Borromean windows of AABC and its parts, in Gaussian wells

Particles move in the three-dimensional continuum at zero total momentum, with H = Σkᵢpᵢ² + gΣxᵢⱼ v(rᵢⱼ), p = −i∇ and v(r) = −exp(−r²). Here k = ħ²/2m is 1 for A, 1/2 for B and 1 for C, and x is 0 for AA, 1 for AB, 1.3 for AC and 0.8 for BC. Like particles are bosons. For AAB, AAC, ABC and AABC, numbered as written, bound the critical g above which H has negative spectrum. Which can be bound while none of their parts is?

Bounds are rounded outwards (lower ones down, upper ones up), which can only narrow a proved window. The table's ratios come from the printed bounds, and are also rounded outwards.

Counting nodes at zero energy shows that p² + gv first binds at g₀ ∈ [2.684, 2.6841]. So a pair binds at g₀(kᵢ + kⱼ)/x, which is in [4.026, 4.027] for AB, [4.129, 4.130] for AC and [5.032, 5.033] for BC.
If the kinetic energy T is at least Σaᵢⱼpᵢⱼ², with each pᵢⱼ conjugate to rᵢⱼ, then H ≥ 0 for g ≤ g₀ min(a/x). The naive shares (kᵢ + kⱼ)/(number of bodies − 1) drop each pair's overall motion, and Hall and Post's (kᵢ + kⱼ)(mᵢ + mⱼ)/Σm do not. Better still, take a simplex with squared edges Dᵢⱼ, put (Dⱼₗ − Dᵢₗ)/2Dᵢⱼ of each spectator's pₗ into pᵢⱼ, match T whenever pᵢ = −pⱼ and the rest vanish, and tune D until a is nearly proportional to x. Shares and their equations are exact rationals, used unrounded, and decimals of a/x are rounded down. In the other direction, a trial state has negative energy above g = ⟨T⟩/⟨−Σxv⟩.

AAB. For AB, the naive a/x = 3/4 gives 2.013, and Hall and Post's 9/8 gives 3.019. Edges D₁₂ = 43 and D₁₃ = 26 give p₁₂ = (p₁ − p₂)/2 and p₁₃ = (p₁ − p₃)/2 − (17/52)p₂. Matching needs
a₁₂ + 1.3676 a₁₃ ≈ 2
(1/4) a₁₂ + 1.0300 a₁₃ ≈ 1.5
so T ≈ 0.01236 p₁₂² + 1.453 (p₁₃² + p₂₃²). Now a/x ≥ 1.453, and nothing binds up to 3.899. A Gaussian with ⟨r²⟩ ≈ (4.97, 3.00) has ⟨T⟩ ≤ 2.186 and ⟨Σxv⟩ ≤ −0.3849, so its energy is negative from g = 5.680.

AAC. For AC, the naive a/x = 10/13 gives 2.064, and Hall and Post's 40/39 gives 2.752. Edges D₁₂ = 38 and D₁₃ = 26 give p₁₂ = (p₁ − p₂)/2 and p₁₃ = (p₁ − p₃)/2 − (3/13)p₂. Matching needs
a₁₂ + (361/338) a₁₃ = 2
(1/4) a₁₂ + (725/676) a₁₃ = 2
so T = (4/363) p₁₂² + (676/363) (p₁₃² + p₂₃²). Now a/x ≥ 1.432, and nothing binds up to 3.843. A Gaussian with ⟨r²⟩ ≈ (4.39, 3.00) has ⟨T⟩ ≤ 2.800 and ⟨Σxv⟩ ≤ −0.5003, so its energy is negative from g = 5.597.

ABC. For AB, AC and BC, the naive a/x = (3/4, 10/13, 15/16) gives 2.013, and Hall and Post's (9/8, 10/13, 45/32) gives 2.064. Edges D₁₂ = 36, D₁₃ = 43 and D₂₃ = 40 give p₁₂ = (p₁ − p₂)/2 − (1/24)p₃, p₁₃ = (p₁ − p₃)/2 + (2/43)p₂ and p₂₃ = (p₂ − p₃)/2 + (7/80)p₁. Matching needs
a₁₂ + 0.2057 a₁₃ + 0.1702 a₂₃ ≈ 1.5
0.2934 a₁₂ + a₁₃ + 0.3452 a₂₃ ≈ 2
0.2101 a₁₂ + 0.2987 a₁₃ + a₂₃ ≈ 1.5
so T ≈ 1.068 p₁₂² + 1.390 p₁₃² + 0.8606 p₂₃². Now a/x ≥ (1.067, 1.068, 1.075), and nothing binds up to 2.863. A Gaussian with ⟨r²⟩ ≈ (2.77, 3.21, 3.02) has ⟨T⟩ ≤ 2.483 and ⟨Σxv⟩ ≤ −0.5946, so its energy is negative from g = 4.176.

AABC. For AB, AC and BC, the naive a/x = (1/2, 20/39, 5/8) gives 1.342, and Hall and Post's (9/10, 8/13, 9/8) gives 1.651. Edges D₁₂ = 69, D₁₃ = 47, D₁₄ = 54 and D₃₄ = 42 give p₁₂ = (p₁ − p₂)/2, p₁₃ = (p₁ − p₃)/2 − (11/47)p₂ − (6/47)p₄, p₁₄ = (p₁ − p₄)/2 − (5/36)p₂ − (5/108)p₃ and p₃₄ = (p₃ − p₄)/2 + (1/12)(p₁ + p₂). Matching needs
a₁₂ + 1.0776 a₁₃ + 0.8164 a₁₄ ≈ 2
(1/4) a₁₂ + 1.0707 a₁₃ + 0.3070 a₁₄ + 0.1736 a₃₄ ≈ 1.5
(1/4) a₁₂ + 0.4053 a₁₃ + 1.1304 a₁₄ + 0.3403 a₃₄ ≈ 2
0.2773 a₁₃ + 0.4117 a₁₄ + a₃₄ ≈ 1.5
so T ≈ 0.008882 p₁₂² + 0.9314 (p₁₃² + p₂₃²) + 1.209 (p₁₄² + p₂₄²) + 0.7438 p₃₄². Now a/x ≥ (0.9314, 0.9303, 0.9297), and nothing binds up to 2.495. A Gaussian with ⟨r²⟩ ≈ (4.21, 2.89, 3.28, 2.61) has ⟨T⟩ ≤ 3.757 and ⟨Σxv⟩ ≤ −1.033, so its energy is negative from g = 3.637.

Sums of correlated Gaussians (their number and time in brackets) give upper bounds. A cluster also has negative spectrum once any part of it does, which gives the better upper bound 4.027 for AAB (from AB). The last column is the critical g relative to the g at which one of the cluster's pairs first binds, so it is at most 1.
cluster | critical g ≥ | ≤, small basis | ≤, large basis | ratio
AAB | 3.899 | 4.036 (8, 0.2 s) | 4.028 (32, 1.0 s) | [0.968, 1.000]
AAC | 3.843 | 4.138 (8, 0.1 s) | 4.100 (32, 0.9 s) | [0.930, 0.993]
ABC | 2.863 | 3.453 (8, 0.1 s) | 3.416 (32, 0.6 s) | [0.710, 0.849]
AABC | 2.495 | 3.099 (10, 0.3 s) | 3.080 (48, 3.1 s) | [0.619, 0.766]
For AAB no window below the pair's 4.026 is proved. AAC is bound with no bound part for 4.100 < g ≤ 4.129. ABC is bound with no bound part for 3.416 < g ≤ 4.026. AABC has negative spectrum before any pair does, but ABC is only excluded up to 2.863, so which of them binds first is undecided.